Band bottom of a hexagonal array of quantum dots with space group P3̄m1

A particle in the infinite continuum has H = −∇²/(4π²) + V. The cell is spanned by two unit vectors 120° apart and a perpendicular one of length 0.8. With centres in fractional coordinates, V = −1.5 in balls of radius 0.21 centred at (1/3, 2/3, 0.35) and (2/3, 1/3, 0.65); and V = 0 elsewhere. Bound its least energy E₀.

Bounds are rounded outwards (lower ones down, upper ones up), and each term in a sum's upper bound is rounded up. Percentage widths come from the printed numbers.

The balls fill f = 2×(4π/3)×0.21³/(0.8×√3/2) ≈ 0.111984 of the cell. So ⟨V⟩ ≈ −0.167976, its variance is σ² ≈ 0.22375, and −1.5 ≤ E₀ ≤ −0.1679. Wave vectors are listed in the reciprocal basis, so exp(2πi G·r) is periodic for integers G = (h, j, l), and |G|² = (4/3)[h² + hj + j² + 1.171875l²]. The ground state is periodic, and every wave but the constant has kinetic energy t = |G|² ≥ 4/3. Temple's bound is ⟨V⟩ − σ²/(4/3 − 1.5 − ⟨V⟩) ≥ −172, no better than min V. Capping all those t at 4/3 lowers H to 4/3 + V minus 4/3 times the projector on the constant. So E is a lower bound if 4/3 + V − E is positive, with harmonic mean at least 4/3. At E = −0.5639 that mean is 1/(0.111984/(4/3 − 0.9361) + 0.888016/(4/3 + 0.5639)) ≈ 1.33339.

The Fourier coefficients are V(G) = V f F S, where F = 3(sin x − x cos x)/x³ at x = 2π|G| × radius, and S is the mean of exp(−2πi G·r) over the centres. Let w sum |V(G)|² over a set of equivalent G, so that by Parseval the w total σ². Off the constant, H ≥ t − 1.5, so by the Schur complement any E below −1/6 with Σ w/(t − 1.5 − E) ≤ ⟨V⟩ − E is a lower bound. Try E = −0.3804, with F and w calculated from unrounded values:

G | count | t | x | F | S | w | w/(t − 1.1196) ≤
(1, 0, 0) | 6 | 4/3 | 1.52 | 0.786 | −0.5 | 0.026168 | 0.12244
(0, 0, 1) | 2 | 1.5625 | 1.65 | 0.753 | −0.588 | 0.011058 | 0.02497
(1, 0, 1) | 6 | 139/48 | 2.25 | 0.579 | −0.407 | 0.009376 | 0.00528
(0, 1, 1) | 6 | 139/48 | 2.25 | 0.579 | 0.995 | 0.05606 | 0.03157
(1, 1, 0) | 6 | 4 | 2.64 | 0.456 | 1 | 0.03522 | 0.01223
(2, 0, 0) | 6 | 16/3 | 3.05 | 0.332 | −0.5 | 0.00466 | 0.00111
(1, 1, 1) | 12 | 5.5625 | 3.11 | 0.313 | −0.588 | 0.01143 | 0.00258
(0, 0, 2) | 2 | 6.25 | 3.30 | 0.259 | −0.309 | 0.000362 | 0.00008

The remaining 0.0694, or 31% of σ², has t ≥ 331/48 and adds at most 0.01202. The total, 0.21228, is under ⟨V⟩ − E ≥ 0.21242, so E₀ ≥ −0.3804, which beats −0.5639.

In real space, cut out a ball of radius 0.312 around each dot, with a free (Neumann) wall, which can only lower the energy. These don't overlap, and H ≥ 0 between them. At E = −0.5329 the radial solution sin(qr)/r has q ≈ 6.179, no node, and u′/u ≈ −3.030 at r = 0.21. The outer solution, with decay rate 4.587 and no slope at the wall, has the lower value −3.031 there. Joined, they make a positive u with Hu ≥ Eu, so E₀ ≥ −0.5329, which is no better than −0.3804.

Now keep all waves below t = Λ, and write [g] for a function's matrix in them. Schur's bound subtracts ([V²] − [V]²)/(Λ − 1.5 − E) from [V]. Capping the kinetic energy at Λ replaces [V] by [1/(Λ + V − E)]⁻¹ − Λ + E, since a positive g is at least [1/g]⁻¹. Either way, E is a lower bound if t plus that matrix has no eigenvalue below E.

waves | Λ | Ritz (upper) | Schur | capped | width/(⟨V⟩ − E₀) | time
1 | 4/3 | −0.16 | −0.65 | −0.57 | 446% | 3 ms
21 | 4 | −0.228 | −0.309 | −0.291 | 69% | 4 ms
47 | 6.90 | −0.251 | −0.276 | −0.272 | 23% | 6 ms
149 | 14.1 | −0.2581 | −0.2646 | −0.2644 | 6.9% | 25 ms
393 | 26.9 | −0.2595 | −0.2618 | −0.2617 | 2.4% | 0.2 s
977 | 148/3 | −0.25991 | −0.26082 | −0.26081 | 0.98% | 2.3 s

So −0.26081 ≤ E₀ ≤ −0.25991. The table's percentages take ⟨V⟩ − E₀ as 0.091934. From 149 waves on, the width falls about as Λ^−1.6. The Ritz state has kinetic energy 0.12, and 26% of its weight in the balls, which fill 11%.

Second-order perturbation theory has Σw/t ≈ 0.01963 + 0.00708 + 0.00324 + 0.01936 + 0.00881 + 0.00087 + 0.00205 + 0.00006, plus at most 0.01007. Its energy, in [−0.2392, −0.2290], is provably too high.

At other strengths:

V scaled by | ⟨V⟩ | capped, one wave | E₀ from 393 waves
−1 | 0.1680 | 0.0813 | [0.11955, 0.12037]
0.25 | −0.0420 | −0.0553 | [−0.04647, −0.04637]
1 | −0.1680 | −0.5639 | [−0.2617, −0.2595]
4 | −0.6719 | −4.8514 | [−2.956, −2.906]